Boundary terms in a cluster bound for the infinite-U Hubbard model on the tetrahelix at n = 2/5

Spin-½ electrons move on an infinite one-dimensional lattice, and the operators c are projected so that no site is doubly occupied. The bonds are of three types:
  α (first neighbours): j–(j+1), with t = 1
  β (second neighbours): j–(j+2), with t = 0.25
  γ (third neighbours): j–(j+3), with t = 0.25
Each site has six bonds.

  H = −Σ_bonds t T_ij,

with T_ij = Σ_σ (c†_iσ c_jσ + h.c.) and n_i = n_i↑ + n_i↓. There are n = 2/5 electrons per site, and e is the ground-state energy per site.

Take 6 consecutive sites, numbered 1 to 6. Which equalities between the means of equivalent operators raise its lower bound on e most, once the weights of H's own terms are optimized?

Bounds are rounded outwards (lower ones down, upper ones up). Gaps and percentages come from the printed numbers.

Averaging a ground state over the lattice's symmetries keeps its energy and gives equivalent terms equal means. So if a cluster operator h has the same total coefficient, for each type of term, as one cell of H − μ Σ n_i, then e − 0.4μ = ⟨h⟩, which is at least the lowest level λ of h over all sectors of particle number and Sᶻ. Each bound has its own best μ, and a cluster's means refer to a mixture of the lowest states of h with the right density. The cluster has the bonds α 12 23 34 45 56, β 13 24 35 46, γ 14 25 36. Equal weights give
  h = −0.2(T_12 + T_23 + T_34 + T_45 + T_56) − 0.0625(T_13 + T_24 + T_35 + T_46) − (1/12)(T_14 + T_25 + T_36) − μ[(1/6)(n_1 + n_2 + n_3 + n_4 + n_5 + n_6)],
and e ≥ −0.83942 at μ ≈ −0.15. The largest sector has 90 states. Some of the means that should agree are (uncertified)
  T_12 0.655, T_23 0.588, T_34 0.610;
  T_13 0.458, T_24 0.480;
  T_14 0.418, T_25 0.398;
  n_1 0.375, n_2 0.418, n_3 0.407.
The optimized weights, at μ = −0.16, round to
  h = −0.24(T_12 + T_56)/2 − 0.46(T_23 + T_45)/2 − 0.3 T_34 − 0.18(T_13 + T_46)/2 − 0.07(T_24 + T_35)/2 − 0.19(T_14 + T_36)/2 − 0.06 T_25 − 0.03(n_1 + n_6)/2 + 0.01(n_2 + n_5)/2 + 0.18(n_3 + n_4)/2.
With 0, 1, 2, … electrons the lowest levels are about 0.00, −0.51, −0.770, −0.769, −0.66, −0.37, 0.16. The proved minimum gives e ≥ −0.76997 − 0.16 × 0.4 = −0.83397. A separate certificate, not shown, has less rounded coefficients, and its own minimum over all particle numbers gives −0.83343.

Upper bounds come from trial states. Uncorrelated sites, filled at random, have energy 0. A Fermi sea with one fixed spin direction on each site (a net spin of 0.20 per site) gives e ≤ −0.62105. Matrix-product states of bond dimension 16, 40 and 100 give e ≤ −0.75651, −0.75955 and −0.76017. A gap is the distance from a lower bound to −0.76017, relative to the energy 0.76017 gained over the uncorrelated sites.

If operators F and G are equivalent in the lattice, a multiple of F − G may be added to h, and the best one forces ⟨F⟩ = ⟨G⟩. Below, operators are averaged over the permutations generated by (1 6)(2 5)(3 4). We write S_i for the spin at i and S_ij = ½ c†_i σ c_j + h.c. (σ being the Pauli matrices). For the five types of operator whose means disagree most, among simple ones on up to three orbitals, imposing just the most violated relation gives
  S_3·S_12 − S_3·S_45, with mean 0.029: e ≥ −0.83125;
  S_1·S_3 − S_2·S_4, with mean 0.025: e ≥ −0.83116;
  S_1·S_34 − S_3·S_56, with mean 0.021: e ≥ −0.83132;
  n_3 T_24 − n_2 T_13, with mean 0.019: e ≥ −0.83193;
  n_2 T_34 − n_3 T_12, with mean 0.015: e ≥ −0.83209.
Each step below makes such trials and keeps the best, reoptimizing all coefficients.
step | F | G | ⟨F⟩, ⟨G⟩ before | both after | lower bound | its rise as a share of the starting gap
1 | S_1·S_3 | S_2·S_4 | −0.063, −0.088 | −0.077 | −0.83116 | 3.1%
2 | S_3·S_14 | S_2·S_14 | −0.113, −0.118 | −0.114 | −0.83095 | 0.3%
3 | S_1·S_45 | S_2·S_56 | −0.058, −0.063 | −0.063 | −0.83066 | 0.4%
4 | S_1·S_25 | S_2·S_36 | −0.061, −0.069 | −0.066 | −0.83039 | 0.4%
5 | n_3 T_14 | n_3 T_25 | 0.128, 0.125 | 0.126 | −0.83025 | 0.2%
6 | S_3·S_25 | S_2·S_14 | −0.113, −0.116 | −0.115 | −0.82971 | 0.7%
7 | n_2 T_36 | n_1 T_25 | 0.143, 0.136 | 0.138 | −0.82943 | 0.4%
8 | S_1·S_34 | S_2·S_45 | −0.113, −0.116 | −0.113 | −0.82904 | 0.5%
9 | n_2 T_56 | n_1 T_45 | 0.223, 0.220 | 0.222 | −0.82891 | 0.2%

At step 6 the largest mismatch, 0.005 between n_2 n_5 and n_1 n_4, would have gained 0.00022, against 0.00054 for the one kept.

Optimizing the weights of H's terms imposes 6 relations and gives −0.83343. Whole families add to that:
family | more relations | lower bound | share of that gap closed
+ S_k·S_ij | 14 | −0.82898 | 6.1%
+ n_k T_ij | 14 | −0.83037 | 4.2%
+ S_i·S_j | 4 | −0.83093 | 3.4%
+ n_k S_i·S_j | 14 | −0.83129 | 2.9%
+ n_i n_j | 4 | −0.83166 | 2.4%
+ n_k n_i n_j | 4 | −0.83328 | 0.2%
+ the families on up to two orbitals together | 8 | −0.83074 | 3.7%
+ the families on up to three orbitals together | 54 | −0.82730 | 8.4%
The single families' largest mismatches at the optimized weights are S_3·S_12 −0.114 against S_3·S_45 −0.143; n_3 T_24 0.138 against n_2 T_13 0.119; S_1·S_3 −0.063 against S_2·S_4 −0.088; n_2 S_4·S_6 −0.014 against n_1 S_3·S_5 −0.022; n_2 n_4 0.141 against n_1 n_3 0.129; n_2 n_3 n_5 0.017 against n_1 n_3 n_4 0.015.
The last row took 2 s from a warm start, and the nine chosen relations reach 74% of its gain over their starting point.

The gap 0.06713 of the best bound splits among the terms of H by the difference of their uncertified means:
term | coefficient per site | mean in the bound | in the best trial state | part of the gap
T_ij on α bonds | −1 | 0.59956 | 0.58899 | 0.0106
T_ij on β bonds | −0.25 | 0.49128 | 0.40870 | 0.0206
T_ij on γ bonds | −0.25 | 0.41967 | 0.27604 | 0.0359

Result: −0.82730 ≤ e ≤ −0.76017, a gap of 8.8%. The lower bound comes from adding the families on up to three orbitals together, by a separate certificate that is not shown. The best mean-field energy found, −0.62105, is too high by 0.13912 to 0.20625.